Quantum Max Cut on a 2×4 grid

On 8 qubits, hᵢⱼ = (1 − SWAPᵢⱼ)/2 projects on a singlet. Bound the top eigenvalue λ of Σ hᵢⱼ over the 10 edges 1–2, 1–5, 2–3, 2–6, 3–4, 3–7, 4–8, 5–6, 6–7, 7–8.

Bounds are rounded outwards (lower ones down, upper ones up). Percentages come from the printed bounds, and the share of λ that the matching achieves is rounded down.

Any state's score bounds λ from below. A maximum cut, {1,3,6,8} | {2,4,5,7}, takes every edge, and scores 10/2 as a product state. Singlets on the matching 1–5, 2–6, 3–7, 4–8 leave 1/4 on the other edges, and score 4 + 6/4 = 5.5.

From above, a star of d edges has Σh ≤ (d+1)/2, so the positive parts of 2⟨h⟩ − 1 form a fractional matching. Its dual, yᵢ + yⱼ ≥ 1 with y = 1 on {1,3,6,8} (0 elsewhere), gives λ ≤ (10 + 4)/2 = 7.

Squares of Hermitian operators are nonnegative, and expand by h² = h and {hᵢⱼ, hᵢₖ} = (hᵢⱼ + hᵢₖ − hⱼₖ)/2. Images are under the 4 symmetries generated by (1 4)(2 3)(5 8)(6 7) and (1 5)(2 6)(3 7)(4 8).
  (3 − 2(h₁₂ + h₁₅))² = 9 − 6(h₁₂ + h₁₅) − 2h₂₅, weight 1, 4 images
  (2 − (h₁₂ + h₂₃ + h₂₆))² = 4 − 2(h₁₂ + h₂₃ + h₂₆) − 0.5(h₁₃ + h₁₆ + h₃₆), weight 3, 4 images
The weighted sum is ≥ 0, with constant 4×9 + 4×3×4 = 84. Dropping non-edges, each coefficient of −h should reach 12:
  1–2, 3–4, 5–6, 7–8: 6 + 3×2 = 12
  1–5, 4–8: 2×6 = 12
  2–3, 6–7: 2×3×2 = 12
  2–6, 3–7: 2×3×2 = 12
So λ ≤ 84/12 = 7.

Diagonalization certifies 6.79306 ≤ λ ≤ 6.79307. Measured from the lower end, the stars are 3.0% off and these squares 3.0%. At level k of a hierarchy, a semidefinite program finds the best sum of squares of degree-k polynomials in Paulis or swaps:
  Pauli level 1 (10 moments): λ ≤ 10.0001, 47% off
  swap level 1 (76 moments): λ ≤ 6.8140, 0.31% off
  Pauli level 2 (76 moments): λ ≤ 6.7946, 0.023% off
  swap level 1 plus products of two edges (171 moments, 0.1 s): λ ≤ 6.79307, <0.001% off

Uncertified ⟨h⟩ at swap level 1 (in brackets, the top eigenstate), for one edge of each symmetry class: 0.69 (0.68) on 1–2, 0.78 (0.79) on 1–5, 0.58 (0.56) on 2–3, 0.68 (0.69) on 2–6.

Total spin 4 scores 0. For each lower total spin S, the top eigenvalue, and its bound from swap level 1 with ⟨hS²⟩ = S(S+1)⟨h⟩ imposed:
  S = 3, irrep [7,1], dimension 8 − 1 = 7: x/2 ≈ 2.707, where x² − 8x + 14 = 0; bound 2.708
  S = 2, irrep [6,2], dimension 28 − 8 = 20: 4.707; bound 4.836
  S = 1, irrep [5,3], dimension 56 − 28 = 28: 6.023; bound 6.179
  S = 0, irrep [4,4], dimension 70 − 56 = 14: 6.793; bound 6.807
Only S = 0 has a bound reaching λ.

By the printed squares alone, the matching achieves 5.5/7 ≥ 78.5% of λ.